The 4dσ level of FH⁹⁺ at R = 3 bohr

An electron in ℝ³ has H = −½Δ − 9/r_A − 1/r_B in atomic units, with A and B fixed 3 apart. In ξ = (r_A+r_B)/3 and η = (r_B−r_A)/3, 4dσ has axial angular momentum m = 0, one node in ξ and 2 nodes in η. We enclose the 4dσ eigenvalue E.

Bounds are rounded outwards (lower ones down, upper ones up). Gaps and percentages come from the printed numbers, unless stated otherwise.

At R = 0 the level is the 4d state of charge 10, at −25/8. 2sσ, 3pσ and 4dσ never cross, so at large R they end at −81/8 (n = 2 on A), −9/2 (n = 3 on A) and −81/32 (n = 4 on A), 4dσ with parabolic numbers n₁ = 1, n₂ = 2. The multipole series −81/32 − 1/R − 2/(3R²) + 8/(9R³) estimates −2.906, without proof.

With E = −(2/9)p², 2r_Ar_B(H−E) splits into
X = −∂(ξ²−1)∂ + p²(ξ²−1) − 30ξ on ξ > 1 and Y = −∂(1−η²)∂ + p²(1−η²) − 24η on |η| < 1.
Let α be X's second eigenvalue, and β Y's third. Both grow with p, and they cancel at the p of 4dσ. So any p and λ with α ≥ λ ≥ −β prove E ≥ −(2/9)p², and the reverse inequalities prove the reverse.

For a lower bound take p = 3.62 and λ = −16.1, and put ν = 30/2p = 750/181 and x = 7.24(ξ−1). Expand in Laguerre functions, f = e^(−x/2) Σ cₖLₖ(x). X is the diagonal 14.48(k+1/2) − ν(ν−1) − 30, plus D†D with D = x d/dx + x/2 − 569/181. D†D is a sum of squares that link neighbouring k. Dropping the squares that reach k ≥ 4 can only lower X + 16.1. It leaves a diagonal tail ≥ 38.2 and this form, exact in the proof and rounded here:
−19.69c₀² − 5.206c₁² + 9.274c₂² + 23.75c₃² + (3.144c₀ + c₁)² + (2.144c₁ + 2c₂)² + (1.144c₂ + 3c₃)².
Gaussian elimination, here and below on the exact form, gives the pivots −9.80 (c₀), 1.40 (c₁), 1.43 (c₂), 24.5 (c₃). Each negative one counts an eigenvalue under λ, and with one negative pivot, α ≥ −16.1.

On series Σ (2l+1)uₗPₗ(η) of Legendre polynomials, Y − 16.1 has the form Σ [(2l+1)(l²+l−40.1)uₗ² + 24(l+1)(uₗ−uₗ₊₁)² + 13.1044(l+1)(l+2)(uₗ−uₗ₊₂)²/(2l+3)]. Dropping the squares that reach l ≥ 10 leaves a tail ≥ 69.9 and this symmetric 10×10 band matrix:
l | diagonal | to l+1 | to l+2 | pivot
0 | −7.364 | −24 | −8.736 | −7.36
1 | −26.57 | −48 | −15.73 | 51.6
2 | −19.30 | −72 | −22.46 | −16.3
3 | 16.15 | −96 | −29.12 | 384
4 | 93.30 | −120 | −35.74 | 124
5 | 224.4 | −144 | −42.34 | 108
6 | 421.4 | −168 | −48.92 | 115
7 | 696.3 | −192 | −55.50 | 188
8 | 999.2 | −216 | – | 521
9 | 1220 | – | – | 1027
With 2 negative pivots, β ≥ 16.1 and E ≥ −(2/9)(3.62)² ≥ −2.913.

For an upper bound keep every square, but set the coefficients with k ≥ 4 or l ≥ 10 to zero, which can only raise α and β. At p = 3.6, λ = −16.1 and ν = 25/6, X + 16.1 gives
−19.89c₀² − 5.494c₁² + 8.906c₂² + 23.31c₃² + (3.167c₀ + c₁)² + (2.167c₁ + 2c₂)² + (1.167c₂ + 3c₃)² + (0.1667c₃)²,
with pivots −9.87 (c₀), 1.22 (c₁), −1.17 (c₂), 42.8 (c₃), so α < −16.1. Y − 16.1 gives Σ [(2l+1)(l²+l−40.1)uₗ² + 24(l+1)(uₗ−uₗ₊₁)² + 12.96(l+1)(l+2)(uₗ−uₗ₊₂)²/(2l+3)]:
l | diagonal | to l+1 | to l+2 | pivot
0 | −7.46 | −24 | −8.64 | −7.46
1 | −26.75 | −48 | −15.55 | 50.5
2 | −19.64 | −72 | −22.22 | −17.7
3 | 15.65 | −96 | −28.8 | 356
4 | 92.66 | −120 | −35.35 | 120
5 | 223.6 | −144 | −41.87 | 102
6 | 420.4 | −168 | −48.38 | 95.6
7 | 695.3 | −192 | −54.89 | 68.2
8 | 1060 | −216 | – | −413
9 | 1527 | – | – | 2016
With 3 negative pivots, β < 16.1 and E < −2.880.

Keeping N Laguerre and L Legendre terms, and tuning p, gives these bounds on E. The spreads are the distances between the two bounds on α, and on β, at the true p.
N | L | α spread | β spread | lower | upper | gap/(−E) | time
0 | 0 | – | – | −15.2 | none | – | 4 ms
3 | 4 | 0.1 | 23 | −5.20 | −2.20 | 104% | 9 ms
3 | 6 | 0.1 | 4 | −3.19 | −2.73 | 16% | 8 ms
3 | 8 | 0.1 | 0.5 | −2.950 | −2.884 | 2.3% | 9 ms
4 | 10 | 2×10⁻⁵ | 0.006 | −2.89504 | −2.89435 | 0.024% | 10 ms
4 | 12 | 2×10⁻⁵ | 2×10⁻⁵ | −2.8944161 | −2.8944111 | 0.00017% | 10 ms
5 | 14 | 8×10⁻⁸ | 4×10⁻⁸ | −2.894411980 | −2.894411966 | 4.8×10⁻⁷% | 10 ms
The first row, with no squares, solves 6p + 15/p − 225/p² = 48. With long cuts but one whole group of squares omitted, the bound is −6.42 without 24(1−η) (122% too low), −4.83 without p²(1−η²) (67% too low) and −3.37 without D†D (16% too low). The estimate −2.906 was 0.40% too low.

Uncertified, the eigenfunctions of X and Y for 4dσ have ⟨ξ⟩ = 1.488, ⟨ξ²⟩ = 2.390, ⟨η⟩ = 0.299 and ⟨η²⟩ = 0.273. So ⟨1/r_A⟩ = (2/3)(1.488 + 0.299)/(2.390 − 0.273) = 0.563, ⟨1/r_B⟩ = (2/3)(1.488 − 0.299)/(2.390 − 0.273) = 0.374. Their unrounded values give ⟨−½Δ⟩ = 2.54 and, by the virial theorem, dE/dR = 0.12.

Changing B's charge at R = 3, cuts that reach a gap of 0.01% before rounding give:
Z_B | p | N | L | E
0 | 3.4 | 4 | 11 | [−2.5313, −2.5312]
0.25 | 3.4 | 4 | 11 | [−2.6202, −2.6200]
0.5 | 3.5 | 4 | 11 | [−2.7102, −2.7101]
0.75 | 3.6 | 4 | 11 | [−2.8016, −2.8015]
1 | 3.6 | 4 | 11 | [−2.8945, −2.8944]
1.25 | 3.7 | 4 | 11 | [−2.9890, −2.9888]
1.5 | 3.7 | 4 | 11 | [−3.0853, −3.0852]